The vertical singlet–triplet gap of 1,5-naphthyridine, by partitioning

1,5-Naphthyridine, C₈H₆N₂, has the SMILES c1cnc2cccnc2c1, whose order numbers its heavy atoms. It is held planar, with these (y, z) in Å and their images under (y, z) → (−y, −z): C1 (−0.71, −2.37), C2 (0.70, −2.32), N3 (1.41, −1.21), C4 (0.71, −0.03), C5 (1.42, 1.20). Hydrogens lie on the outer bisectors, with C–H = 1.09 Å. Ĥ is the Coulomb Hamiltonian of 8 of its 10 valence π electrons (60 electrons in all are frozen) in 8 orbitals: π₂² π₃² π₄² π₅² of Hartree–Fock (RHF) in 6-31G, and the lowest 4 of the 5 virtual π combinations closest to the STO-3G space. Its rounded integrals define a finite-basis problem, not the continuum one. Energies are in mEh, with totals counted from E(RHF) = −415.163 Eh. The Fock levels are π₂ −499, π₃ −430 (20% each on C10 and C5), π₄ −344 (19% each on C4 and C9), π₅ −340 (18% each on C10 and C5), π₆ 132 (18% each on C10 and C5), π₇ 187 (21% each on C4 and C9), π₈ 245 (16% each on N3 and N8) and π₉ 350 (19% each on C1 and C6). Percentages are uncertified weights of orbitals on atoms and, below, of vectors in excitations i → a of the RHF determinant (only the largest are listed). The active orbitals are then relaxed to minimize the mean energy of the two states below (CASSCF), and keep their names.

Bound G = E(triplet) − E(singlet) between the lowest states of each spin in these orbitals (labels in C₂h), from growing sets of perturbatively selected configurations. Bounds are rounded outwards. Widths are taken from the printed bounds; other table entries, intermediate steps and diagnostics use unrounded values.

As an exception, the bounds on G come from the printed bounds on the two energies. The Ritz bound U is rounded up.

Each set starts from the heaviest configuration in its spin's lowest state, as found by an untimed diagonalization. The kept configurations give a Ritz bound U, with residual r. Replacing Ĥ's block among the others by anything smaller gives a lower bound, as a small Schur complement. Two choices are a flat floor q, and a scaled diagonal U + κ(D − U), with D each configuration's mean energy. The best q and κ are found from that whole block, and proved by Cholesky factorizations. For small r, the scaled bound is usually about U − e₂/κ, where e₂ = Σr²/(D − U) is the second-order correction.

The singlet (900 ¹Ag states) starts from RHF's occupations. Its largest second-order terms are 11.9 (π₄ π₅ → π₆ π₇), 7.80 (π₃ π₅ → π₆ π₈) and 6.63 (π₅² → π₆²). With a residual norm of 244.22 and q = 180, the flat bound is 90.82 − √(89.18² + 244.22²) ≈ −169.2.
kept | ms | U | ‖r‖ | q | flat bound | e₂ | κ | scaled bound | state that limits κ
1 | 280 | 1.7 | 244 | 180 | −169.2 | 84.3 | 0.30 | −157.2 | 27% π₅² → π₆²
6 | 280 | −23.9 | 223 | 208 | −165.0 | 60.2 | 0.39 | −140.7 | 13% π₃ → π₇
21 | 300 | −56.5 | 171 | 215 | −147.4 | 29.6 | 0.43 | −119.5 | 14% π₃ → π₇
67 | 370 | −81.1 | 94.4 | 265 | −112.6 | 6.40 | 0.50 | −95.5 | 15% π₄ π₅ → π₇²
175 | 380 | −86.0 | 63.2 | 344 | −97.3 | 2.62 | 0.58 | −91.0 | 3.9% π₃ π₄² → π₆² π₇
406 | 800 | −88.47 | 29.4 | 684 | −89.72 | 0.507 | 0.68 | −89.28 | 8.3% π₄² π₅ → π₆ π₇ π₉
With 175 kept, the scaled bound is 1.9 under the uncertified −89.052, and the flat one 8.2. Plain U − e₂ is no bound: with 1 kept it gives −82.6, above that −89.052.

The triplet (1184 ³Bu states) starts from π₅ → π₆. Left outside is a state that is 64% π₄ → π₆, too low for a useful κ. With a residual norm of 245.08 and q = 98, the flat bound is 132.12 − √(34.12² + 245.08²) ≈ −115.4.
kept | ms | U | ‖r‖ | q | flat bound | e₂ | κ | scaled bound | state that limits κ
1 | 14000 | 166.3 | 245 | 98 | −115.4 | – | – | – | 64% π₄ → π₆
7 | 5800 | 134.8 | 235 | 106 | −122.5 | – | – | – | 66% π₄ → π₆
23 | 7000 | 103.9 | 201 | 109 | −115.0 | 49.8 | 0.03 | −103.1 | 68% π₄ → π₆
82 | 2000 | 72.5 | 158 | 177 | −65.7 | 25.2 | 0.32 | −0.4 | 52% π₅ → π₇
221 | 1100 | 49.6 | 85.7 | 413 | 25.6 | 5.60 | 0.49 | 36.7 | 8.0% π₂ π₄ → π₇²
541 | 2300 | 44.2 | 41.0 | 541 | 40.2 | 1.16 | 0.64 | 42.1 | 5.3% π₂ π₄ π₅² → π₆² π₇²
With 221 kept, the scaled bound is 6.1 under the uncertified 42.836, and the flat one 17. Plain U − e₂ is no bound: with 23 kept it gives 54.1, above that 42.836. Ignoring the signs outside the kept 221, as Gershgorin's discs do, would cut κ from 0.49 to −0.84.

Factorizations show that no other symmetry of either spin in this space falls below its bound. Row by row, with the better lower bound, G lies in [−117.1, 323.5], [−98.6, 275.5], [−46.6, 223.4], [80.7, 168.0], [122.7, 140.6] and [130.57, 133.48]. The last is [3.552, 3.633] eV, with a width of 2.2% of the uncertified |G| = 131.9 mEh. In this space the singlet is lower, as row 4 is the first to show.